Delsarte–Yudin bounds for 116 particles on the sphere S³ with the Coulomb repulsion 1/r

N = 116 classical particles lie on the unit sphere in ℝ⁴, and r is the chord between two. The energy E sums 1/r over all 6670 pairs, and E₀ is its minimum.

Bounds are rounded outwards (lower ones down, upper ones up). Gaps come from the printed bounds, and shares of the gap are rounded so that they add up.

With t = x·y = 1 − r²/2, a pair has f(t) = 1/(2 − 2t)^(1/2). The zonal polynomials of S³ are P₁ = t, P₂ = (4t² − 1)/3, P₃ = 2t³ − t, P₄ = (16t⁴ − 12t² + 1)/5, P₅ = (16t⁵ − 16t³ + 3t)/3, P₆ = (64t⁶ − 80t⁴ + 24t² − 1)/7, P₇ = 16t⁷ − 24t⁵ + 10t³ − t, … By the addition theorem, each structure factor S_k = 1 + (1/58) Σ_pairs P_k(t) is a sum of squares. For h = Σ c_k P_k,
E = 6728 c₀ − 58 h(1) + Σ_pairs (f − h) + 58 Σ_(k≥1) c_k S_k,
so E₀ ≥ 6728 c₀ − 58 h(1) if h ≤ f and c₁, c₂, … ≥ 0.

Where should h touch f? The uniform moments are ⟨t^j⟩ = 0, 1/4, 0, 1/8, 0, 5/64, 0, 7/128, 0, … If S₁ to S_m vanished, a particle's 115 partners would have Σ t^j = 116⟨t^j⟩ − 1 = −1, 28, −1, 27/2, −1, 129/16, −1, 171/32, −1, … up to j = m. Rule m, the Gauss or Radau quadrature for these sums, puts w partners at each root t of a polynomial. As f's derivatives are nonnegative, its Hermite interpolant there is an h ≤ f. Each has c_k ≥ 0, and proves E₀ ≥ 58 Σ w f. The last column is the rule's own 1 + Σ w P_(m+1)(t), which no real configuration can make negative. The table skips some m, and its entries are calculated from the unrounded t and w.
m | polynomial | t (w) | f(t) | lower bound | S_(m+1)
1 | 115t + 1 | −0.009 (115) | 0.7041 | 4696 | −37
2 | (t + 1)(38t − 9) | −1 (22.83), 9/38 (92.17) | 0.5000, 0.8094 | 4989 | −41
3 | 37t² + t − 9 | −0.507 (56.94), 0.480 (58.06) | 0.5760, 0.9805 | 5204 | −21
4 | (t + 1)(54t² − 16t − 9) | −1 (8.08), −0.286 (63.54), 0.582 (43.38) | 0.5000, 0.6235, 1.094 | 5285 | −23
7 | 344t⁴ + 40t³ − 243t² − 15t + 19 | −0.815 (15.28), −0.331 (40.34), 0.269 (41.39), 0.761 (17.99) | 0.5248, 0.6129, 0.8268, 1.448 | 5394.6 | −9.1
9 | 976t⁵ + 240t⁴ − 880t³ − 144t² + 147t + 9 | −0.875 (8.78), −0.531 (26.67), −0.059 (36.66), 0.422 (29.77), 0.797 (13.12) | 0.5165, 0.5715, 0.6871, 0.9298, 1.570 | 5408.13 | −4.3
10 | (t + 1)(2208t⁵ − 80t⁴ − 1840t³ + 48t² + 276t − 3) | −1 (1.07), −0.794 (13.04), −0.434 (27.73), 0.011 (33.85), 0.452 (26.94), 0.802 (12.37) | 0.5000, 0.5279, 0.5904, 0.7110, 0.9551, 1.591 | 5409.48 | −0.98
11 | 400t⁶ + 336t⁵ − 360t⁴ − 280t³ + 66t² + 42t − 1 | −0.954 (2.45), −0.757 (13.52), −0.410 (27.18), 0.023 (33.05), 0.456 (26.51), 0.803 (12.29) | 0.5058, 0.5334, 0.5955, 0.7154, 0.9585, 1.593 | 5409.60 | 8.6
At m = 12, the rule has a root outside (−1, 1). Rule 11 has S₁₃ = 5.2, S₁₄ = −6.5, S₁₅ = 0.10, S₁₆ = 1.4, S₁₇ = 0.50.

For an explicit h of degree 7, round the nodes to −0.8, −0.8, −0.35, −0.35, 0.25, 0.25, 0.75, 0.75 (doubled where h is tangent). Calculated unrounded and shown to 5 decimals, f's divided differences are
order 0: 0.52705, 0.52705, 0.60858, 0.60858, 0.8165, 0.8165, 1.41421, 1.41421
order 1: 0.1464, 0.18119, 0.2254, 0.34653, 0.54433, 1.19543, 2.82843
order 2: 0.0773, 0.09825, 0.20188, 0.32967, 1.30221, 3.26599
order 3: 0.04655, 0.09869, 0.21299, 0.88412, 3.92756
order 4: 0.04966, 0.10886, 0.61011, 2.76676
order 5: 0.05638, 0.32339, 1.96059
order 6: 0.17226, 1.05626
order 7: 0.57032
h = 0.52705 + 0.1464(t + 0.8) + 0.0773(t + 0.8)² + 0.04655(t + 0.8)²(t + 0.35) + 0.04966(t + 0.8)²(t + 0.35)² + 0.05638(t + 0.8)²(t + 0.35)²(t − 0.25) + 0.17226(t + 0.8)²(t + 0.35)²(t − 0.25)² + 0.57032(t + 0.8)²(t + 0.35)²(t − 0.25)²(t − 0.75)
= 0.7056 + 0.3558t + 0.30411t² + 0.20187t³ − 0.12541t⁴ + 0.04993t⁵ + 0.7711t⁶ + 0.57032t⁷
= 0.8262 + 0.59709 P₁ + 0.48285 P₂ + 0.37542 P₃ + 0.26202 P₄ + 0.16976 P₅ + 0.08434 P₆ + 0.03565 P₇.
Here f − h = (t + 0.8)²(t + 0.35)²(t − 0.25)²(t − 0.75)² f⁽⁸⁾(ξ)/40320 ≥ 0, h(1) = 2.8333 and E₀ ≥ 5394.

Rule 11 violates S₁₄ ≥ 0. Linear programs go further, with h ≤ f proved in interval arithmetic.
degree | k > 11 held at S_k ≈ 0 | nearest shells t (w) with w ≥ 0.01, uncertified | lower bound | next S_k ≤ −0.002 (k ≤ 32) | seconds
14 | 14 | 0.048 (29.9), 0.46 (25.92), 0.803 (12.22) | 5409.685 | S₁₅ = −3.3 | 0.1
15 | 13, 14, 15 | 0.106 (20.65), 0.466 (24.95), 0.804 (12.15) | 5409.763 | S₁₆ = −2.8 | 0.09
16 | 13, 14, 15, 16 | 0.208 (13.07), 0.478 (22.74), 0.805 (12) | 5409.907 | S₁₇ = −2.1 | 0.09
17 | 13, 14, 15, 16, 17 | 0.279 (12.2), 0.491 (20.21), 0.805 (11.9) | 5409.996 | S₁₈ = −1.0 | 0.1
32 | 13, 14, 15, 16, 17, 18, 21, 22, 25, 26, 27, 28 | 0.304 (12.37), 0.496 (18.99), 0.805 (11.87) | 5410.022 | – | 0.2

The best of 1000 numerical descents has, numerically, 14 kinds of site, with t from −0.999 to 0.840. Its verified energy gives 5410.022 ≤ E₀ ≤ 5410.654. Random positions average 5661.7, so the correlation energy (the amount that the upper bound saves) is 251.0. Relative to the correlation energy, the gap is 285% at degree 1, 168% at 2, 82% at 3, 50% at 4, 6.4% at 7, 1.0% at 9, 0.47% at 10, 0.42% at 11, 0.39% at 14, 0.35% at 15, 0.30% at 16, 0.26% at 17 and 0.25% at 32.

Of the remaining gap of 0.632, Σ (f − h) supplies 31.8% (all shares are uncertified, and from unrounded values). Here the trial's pairs are assigned to the relaxed optimum's nearest shell in t, for the first 7 of 12:
r | partners, relaxed | partners, trial | share of gap
0.624 | 11.9 | 11.79 | 26.9%
1.004 | 19.0 | 19.14 | 4.5%
1.180 | 12.4 | 12.07 | 0.3%
1.417 | 27.2 | 27.52 | 0.1%
1.501 | 1.86 | 1.62 | under 0.1%
1.620 | 11.5 | 11.9 | under 0.1%
1.734 | 17.9 | 18.14 | under 0.1%
The S_k supply 68.2%, with 20.3% from those that the next table leaves out. Forbidding P_k at degree 32 adds the last column to the relative gap. A 0 means zero within the solvers' tolerance.
k | c_k | relaxed S_k | trial S_k | share of gap | loss
1 | 0.619 | 0 | 8.8×10⁻⁷ | under 0.1% | 645%
2 | 0.527 | 0 | 0.00012 | 0.6% | 245%
8 | 0.0557 | 0 | 0.017 | 8.9% | 5.6%
9 | 0.0235 | 0 | 0.072 | 15.6% | 2.2%
10 | 0.00628 | 0 | 0.28 | 16.2% | 0.29%
11 | 0 | 1.2 | 0.73 | 0% | 0
12 | 0 | 8.0 | 7.8 | 0% | 0
13 | 0.00215 | 0 | 0.15 | 3.0% | 0.024%
14 | 0.00375 | 0 | 0.10 | 3.6% | 0.12%

No slack term can exceed the gap, so a ground state has every r ≥ 0.29 (by interval bounds on the last f − h; the trial's least is 0.566) and S₁ ≤ 0.632/(58c₁) ≤ 0.018, or |Σx| ≤ 1.5.